The head of the 2 ← 0 band of ²⁷Al¹⁵N⁻

For the ²Σ⁺ state of ²⁷Al¹⁵N⁻, with electron spin ignored, let ρ = r/(1.706 Å) > 0 be the scaled bond length and z = 1 − 1/ρ. At rotational quantum number J, in cm⁻¹,

H_J = 0.6008(−d²/dρ² + J(J + 1)/ρ²) + V, V = 326800z² − 315000z³ − 504000z⁴ − 761000z⁵ + 8400000z⁶.

The constant B = 0.6008 belongs to the reduced mass 9.6405 u. V was fitted to B3LYP/def2-TZVPPD energies from 1.49 to 2.08 Å (rms error 6 cm⁻¹ about its unrounded minimum) and made to keep a single well outside that range; the rounded numbers define H_J.

Its eigenvalues are E(v, J), v = 0, 1, …. The R branch has lines R(J) = E(2, J + 1) − E(0, J). Find a J at which they stop rising and turn back, and prove it. All claims are about this model, not about experiment.

Bounds, including derived ones, are rounded outwards (lower ones down, upper ones up). Widths come from the rounded bounds, not all of which are printed.

An uncertified grid solution has rotational constants B₀ = 0.598381 and B₂ = 0.588520. With m = J + 1 the lines are then near 1736.84 + 1.186901m − 0.009861m², highest at J ≈ 59.2. The centrifugal term −4Dm³, with D = 0.6008²/326800 = 1.10×10⁻⁶, moves this to 56.9, and the grid's own lines peak at J = 56. A proof needs opposite signs for

R(56) − R(55) = E(2, 57) − E(2, 56) − E(0, 56) + E(0, 55),
R(57) − R(56) = E(2, 58) − E(2, 57) − E(0, 57) + E(0, 56).

Upper bounds alone decide neither. Sharp lower bounds up to v = 2 need a rough one on v = 3. Sturm's theorem gives V ≥ 233800z² on z < 1. This Kratzer potential has the exact levels 233800·(1 − g/n²), with g = 233800/0.6008 = 389147.803 and n = v + ½ + √(g + (J + ½)²). Hence E(3, 55) ≥ 4407.1 (n = 629.781129), E(3, 56) ≥ 4472.3 (n = 629.870540), E(3, 57) ≥ 4538.5 (n = 629.961533) and E(3, 58) ≥ 4605.9 (n = 630.054110).

At J = 57, the 3 functions ρ^(723.7 + k) exp(−714ρ), k = 0, 1, 2, have Ritz values θ = 2407.68, 3266.00, 4112.46, rounded up. The residuals (H − θᵢ)φᵢ of the Ritz vectors have the Gram matrix

G ≈ [217.7, −66.80, 1.420; −66.80, 867.6, −219.8; 1.420, −219.8, 2105].

The distances to 4538.5 are d = 2131, 1273, 426.0. Lehmann's lower bounds are the eigenvalues of the matrix form of Temple's formula,

θᵢδᵢⱼ − Gᵢⱼ/√(dᵢdⱼ) ≈ [2407.57, 0.04, −0.001; 0.04, 3265.31, 0.30; −0.001, 0.30, 4107.52],

namely E(0, 57) ≥ 2407.57, E(1, 57) ≥ 3265.31 and E(2, 57) ≥ 4107.52.

The table's first two rows take their upper bounds from ρ^723.7 to ρ^725.7, times exp(−714ρ), and each later row adds one power at either end. Widths of enclosures are relative to 2B = 1.2016, the spacing of lines near the band's origin. Bounds that are not printed are kept to 7 decimals. Lehmann's times leave out optimizing the Kratzer potential and the exponents.

lower bounds | width of E(0, 57) | width of E(2, 57) | R(56) − R(55) | R(57) − R(56) | time
Kratzer | 5690% | 25300% | [−372, 373] | [−372, 372] | 300 ms
Lehmann, 3 functions | 9.2% | 411% | [−6, 6] | [−6, 6] | 20 ms
Lehmann, 5 functions | 0.0040% | 400% | [−4.8, 4.9] | [−4.9, 4.9] | 30 ms
Lehmann, 7 functions | 2.5×10⁻⁵% | 0.50% | [0.009, 0.022] | [−0.013, 0.000] | 40 ms
Lehmann, 9 functions | 8.3×10⁻⁶% | 0.044% | [0.0153, 0.0164] | [−0.0068, −0.0056] | 40 ms
Lehmann, 11 functions | 8.3×10⁻⁶% | 0.00035% | [0.0158317, 0.0158400] | [−0.0061994, −0.0061904] | 40 ms

Both signs are first decided with 9 functions. The last row gives

J | E(0, J) | E(2, J + 1) | R(J)
55 | [2273.9575660, 2273.9575661] | [4045.3703069, 4045.3703108] | [1771.4127408, 1771.4127448]
56 | [2340.1968905, 2340.1968906] | [4111.6254671, 4111.6254713] | [1771.4285765, 1771.4285808]
57 | [2407.5904635, 2407.5904636] | [4179.0128450, 4179.0128496] | [1771.4223814, 1771.4223861]

So the R branch of ²⁷Al¹⁵N⁻ turns back at J = 56, about 34.6 cm⁻¹ above the band's origin. The rigid estimate 59.2 is 3 lines too late, and the corrected one, 56.9, is 1 line too late.

Gaps and ratios use the printed bounds unless stated. Intermediate decimals and uncertified values are each rounded from full precision, but the formula for the lines and both estimates of J use the printed constants.